Local-energy lower bounds in the M = 0⁺ sector of charges −3, −1, +4 with masses 6, 1, 2 in a plane

Particles 1, 2 and 3 have charges −3, −1, +4 and masses 6, 1, 2, and move in a continuous plane, with 1/r potentials. With ħ = 1,
H = p₁²/12 + p₂²/2 + p₃²/4 − 12/r₁ − 4/r₂ + 3/r₁₂,
where r₁ and r₂ are measured from particle 3 and p₃ = −p₁ − p₂.
The M = 0⁺ sector has angular momentum 0 and even parity under reflection. Its continuum starts at E∞ = −432, the 1s energy of the pair (1, 3), whose reduced mass is 1.5. Bound the bottom E₁ of its spectrum from below without knowing any higher level, with gaps relative to the binding energy B = E∞ − E₁.

Bounds and the final range are rounded outwards (lower ends down, upper ends up). Gaps come from the printed numbers.

Barta's inequality. Take φ = exp(−S), which needn't be normalizable. Writing ψ = φf gives ⟨H⟩ = ∫ |φ|² Σᵢ|∇ᵢf|²/(2mᵢ) + ⟨Hφ/φ⟩, so E₁ is at least the infimum of the local energy Hφ/φ = V + Σᵢ(ΔᵢS − |∇ᵢS|²)/(2mᵢ). The poles of the potential V cancel if S's slope in each distance is exactly that pair's reduced mass times its attraction, divided by ½ (in a plane), here 1.5 × 12/0.5, (2/3) × 4/0.5 and −(6/7) × 3/0.5. That gives S₀ = 36r₁ + (16/3)r₂ − (36/7)r₁₂ and, with θᵢ the angle at particle i,
Hφ/φ = −9844/21 + (216/7) cos θ₁ + (192/7) cos θ₂ − 96 cos θ₃.
This is least on a straight line, since a stationary triangle would need all three cosines' coefficients to share a strict sign. With particle 1, 2 or 3 in the middle it is −11932/21, −1684/3 or −6604/21, so E₁ ≥ −11932/21. Dropping the repulsion and p₃² gives −1760, which is worse. From above, 111 Hylleraas terms give E₁ ≤ −433.850, which sets the scale B ≈ 1.850.

Cubic corrections. Take S = S₀ + P/(ℓ² + r₁² + r₂²) with ℓ = 0.08, where the cubic P leaves those slopes unchanged wherever two particles meet. Hφ/φ is concave in P, so the best P solves a convex problem. Its terms were dropped one at a time, always the one least missed on a sample of triangles. The table admits them in the reverse order, and gives the best bound so far:
term added | E₁ ≥ | gap/B
r₁₂² | −11932/21 | 73
r₂(r₁² − r₁₂²) | −562 | 69
r₁³ | −497.3 | 34
[r₁r₂(r₁ + r₂ − r₁₂) + r₁₂(r₁² + r₂²)/2] | −490 | 30
r₂³ | −484.9 | 28
r₁(r₂² − r₁₂²) | −483.2 | 27
r₁₂³ | −469.1 | 19
r₁² | −465.9 | 17
r₂² | −464.9 | 17
r₁₂(r₁² − r₂²) | −463.7 | 16
With all the terms, ℓ = 0.01 gives −512, ℓ = 0.04 gives −474.2, ℓ = 0.2 gives −478.1 and ℓ = 0.4 gives −504.9.

Certificates. Clearing denominators turns Hφ/φ − E into a polynomial of degree 11, and its Bernstein coefficients are checked to be nonnegative on boxes of size and shape that cover all triangles, however large. With P's coefficients rounded, which can cost a little,
P = 0.45r₁₂² − 4.1r₁³ − 2.2r₂(r₁² − r₁₂²) proves E₁ ≥ −498.4;
P = 0.38r₁₂² − 10r₁³ − 2.6r₂(r₁² − r₁₂²) + 0.97[r₁r₂(r₁ + r₂ − r₁₂) + r₁₂(r₁² + r₂²)/2] proves E₁ ≥ −490.3;
P = 0.119r₁² + 0.303r₁₂² − 11.2r₁³ − 3.28r₂³ − 2.45r₁₂³ − 4.18r₁(r₂² − r₁₂²) − 5.05r₂(r₁² − r₁₂²) + 6.67[r₁r₂(r₁ + r₂ − r₁₂) + r₁₂(r₁² + r₂²)/2] proves E₁ ≥ −466.1. On a few triangles, the local energy of S₀ compares as follows with that for the last P, whose three parts use the unrounded slopes:
r₁, r₂, r₁₂ | Hφ/φ for S₀ | S's three slopes | V | terms linear in S | quadratic term | Hφ/φ
0.03, 0.06, 0.03 | −568 | 35.0, 3.87, −1.45 | −367 | 416 | −490 | −441
0.03, 0.15, 0.12 | −568 | 35.8, 1.25, 2.47 | −401.7 | 409.5 | −441.8 | −434.0
0.06, 0.03, 0.03 | −561 | 29.0, 6.31, −1.59 | −233 | 321 | −405 | −317
0.06, 0.09, 0.12 | −400 | 31.3, 3.69, 2.55 | −219 | 134 | −343 | −428
0.06, 0.3, 0.3 | −448 | 35.5, 0.641, 2.58 | −203 | 193 | −428 | −438
0.09, 0.12, 0.15 | −428 | 29.2, 3.97, 2.58 | −147 | 82 | −315 | −380
0.15, 0.06, 0.12 | −511 | 23.5, 8.53, 1.54 | −122 | 193 | −306 | −235
0.18, 0.24, 0.3 | −428 | 27.9, 4.41, 2.23 | −73 | 33 | −291 | −331

What holds the cubic bound down at ℓ = 0.08. The dual optimum (uncertified) is a distribution over the triangles where Hφ/φ is least. Each row merges nearby triangles and shows the heaviest:
weight | r₁, r₂, r₁₂
44% | 0.034, 0.109, 0.130
23% | 0.0075, 0.0764, 0.0689 (flat)
18% | infinitely large, as 1.00 : 0.80 : 0.20 (flat)
8% | 0.0300, ≈ 0, 0.0300 (flat)
4% | 0.0248, 0.0248, ≈ 0 (flat)
3% | infinitely large, as ≈ 0 : 1.00 : 1.00 (flat)
< 1% | all others

Higher degrees. Take S = S₀ + P/(ℓ² + r₁² + r₂²)ⁿ, with P of degree 2n + 1 and ℓ from a coarse scan:
n | coefficients | ℓ | E₁ ≥ | gap/B | seconds
1 | 10 | 0.08 | −463.7 | 16 | 2
2 | 40 | 0.04 | −435.78 | 1.0 | 10
3 | 98 | 0.05 | −434.176 | 0.18 | 70
So −434.176 ≤ E₁ ≤ −433.850. The binding energy lies between 1.850 and 2.176.